Rydberg blockade on a 24-site fragment of the simple cubic lattice, at detuning Δ = 6

Among 24 atoms, the blockaded pairs are 1–3, 1–9, 2–3, 2–5, 2–10, 3–4, 3–6, 3–11, 4–7, 4–12, 5–6, 5–13, 6–7, 6–8, 6–14, 7–15, 8–16, 9–11, 9–17, 10–11, 10–13, 10–18, 11–12, 11–14, 11–19, 12–15, 12–20, 13–14, 13–21, 14–15, 14–16, 14–22, 15–23, 16–24, 17–19, 18–19, 18–21, 19–20, 19–22, 20–23, 21–22, 22–23, 22–24. No such pair may be doubly excited. In units of half the Rabi frequency, H = −Σ σˣᵢ − Δk on the allowed configurations, where k counts excited atoms and Δ = 6. Bound the lowest energy E₀.

Bounds, including those on Hψ/ψ, ⟨k⟩ and the cliques' levels, are rounded outwards (lower ones down, upper ones up). Widths come from the printed bounds.

Keeping the blockade only inside the cliques {1,3}, {2,10}, {4,7}, {5,13}, {6,8}, {9,17}, {11,14}, {12,15}, {16,24}, {18,21}, {19,20}, {22,23} enlarges the space, which can only lower the energy. Each clique is then a superatom whose drive grows as √size, with lowest level −(6 + √(36 + 4×2))/2 > −6.317, so E₀ ≥ −12×6.317 = −75.804.

Off-diagonal elements are ≤ 0, so E₀ ≥ min Hψ/ψ for any ψ > 0 (Barta). The N(k) configurations with k excitations leave at most F(k) atoms free to be excited. Take ψ = 3.1ᵏ. Then Hψ/ψ (last column) is lowest for an excited set that leaves the most free:
k | N | such a set | its free atoms | F | −k/3.1 − 6k − 3.1F ≥
0 | 1 | {} | {1…24} | 24 | −74.4
1 | 24 | {1} | {2,4…8,10…24} | 21 | −71.43
2 | 233 | {1,17} | {2,4…8,10…16,18,20…24} | 19 | −71.55
3 | 1206 | {1,2,17} | {4,6,7,8,11…16,18,20…24} | 16 | −68.57
4 | 3687 | {1,2,17,18} | {4,6,7,8,11…16,20,22,23,24} | 14 | −68.7
5 | 6972 | {1,2,13,17,18} | {4,6,7,8,11,12,15,16,20,22,23,24} | 12 | −68.82
6 | 8330 | {1,2,11,13,17,18} | {4,6,7,8,15,16,20,22,23,24} | 10 | −68.94
7 | 6360 | {1,2,4,11,13,17,18} | {6,8,15,16,20,22,23,24} | 8 | −69.06
8 | 3136 | {1,2,4,6,11,13,17,18} | {15,16,20,22,23,24} | 6 | −69.19
9 | 1018 | {1,2,4,11,13,15,17,18,20} | {6,8,16,22,24} | 5 | −72.41
10 | 222 | {1,2,4,6,11,13,15,17,18,20} | {16,22,24} | 3 | −72.53
11 | 30 | {1,2,4,6,11,13,15,16,17,18,20} | {22} | 1 | −72.65
12 | 2 | {1,2,4,6,11,13,15,16,17,18,20,22} | {} | 0 | −75.88
So this ψ gives E₀ ≥ −75.88. From above, ψ = 7.9ᵏ weights the rows by N×62.41ᵏ, mostly k = 10 (2.2%), k = 11 (18.9%) and k = 12 (78.7%). The unrounded weights give ⟨k⟩ ≥ 11.7607, so E₀ ≤ −(6 + 2/7.9)⟨k⟩ ≤ −73.54.

Now let ψ be any function of k. Barta gives E₀ ≥ −74.24 if every ratio r(k) = ψ(k+1)/ψ(k) has F(k)r(k) ≤ 74.24 − 6k − k/r(k−1). Rounding each down:
  r(0) = 74.24/24 → 3.093
  r(1) = (74.24 − 6 − 1/3.093)/21 → 3.234
  r(2) = (74.24 − 12 − 2/3.234)/19 → 3.243
  r(3) = (74.24 − 18 − 3/3.243)/16 → 3.457
  r(4) = (74.24 − 24 − 4/3.457)/14 → 3.505
  r(5) = (74.24 − 30 − 5/3.505)/12 → 3.567
  r(6) = (74.24 − 36 − 6/3.567)/10 → 3.655
  r(7) = (74.24 − 42 − 7/3.655)/8 → 3.79
  r(8) = (74.24 − 48 − 8/3.79)/6 → 4.021
  r(9) = (74.24 − 54 − 9/4.021)/5 → 3.6
  r(10) = (74.24 − 60 − 10/3.6)/3 → 3.82
  r(11) = (74.24 − 66 − 11/3.82)/1 → 5.36
and finally 74.24 − 72 − 12/5.36 ≈ 0.0012 ≥ 0. This is a tridiagonal eigenproblem with squared off-diagonals (k+1)F(k) = 24, 42, 57, 64, 70, 72, 70, 64, 54, 50, 33, 12. Rayleigh's upper bound replaces F(k) by its mean (k+1)N(k+1)/N(k), giving 24, 2²×233/24 ≈ 38.8, 3²×1206/233 ≈ 46.6, 4²×3687/1206 ≈ 48.9, 5²×6972/3687 ≈ 47.3, 6²×8330/6972 ≈ 43.0, 7²×6360/8330 ≈ 37.4, 8²×3136/6360 ≈ 31.6, 9²×1018/3136 ≈ 26.3, 10²×222/1018 ≈ 21.8, 11²×30/222 ≈ 16.4, 12²×2/30 ≈ 9.60.

Barta's and Rayleigh's bounds, each optimized separately, with parameters counted after symmetry and widths relative to the 1.9475 that driving provably gains below −72:
  ψ(k), from the two tridiagonal eigenvalues (12 parameters): [−74.2390, −73.5432], 36%
  a factor per excited atom (6 parameters, 0.2 s): [−75.7995, −73.7890], 103%
  × a function of k (17 parameters, 0.2 s): [−74.2260, −73.7916], 22%
  × a factor per free atom (23 parameters, 2 s): [−73.9502, −73.9473], 0.15%
  × second-neighbour pair factors (39 parameters, 1 s): [−73.9490, −73.9473], 0.087%
  eigenvector (all 31,221 configurations, 0.1 s): [−73.9476, −73.9475]

Eigenvectors also give E₀ ≥ −71.0277 at Δ = 5.75 and −76.8734 at 6.25. By concavity in Δ, the ground state's ⟨k⟩ lies between 4(73.9475 − 71.0277) = 11.6792 and 4(76.8734 − 73.9475) = 11.7036. So a measurement finds one of the 2 maximum independent sets with probability ≥ ⟨k⟩ − 11 ≥ 0.6792 (numerically 0.73).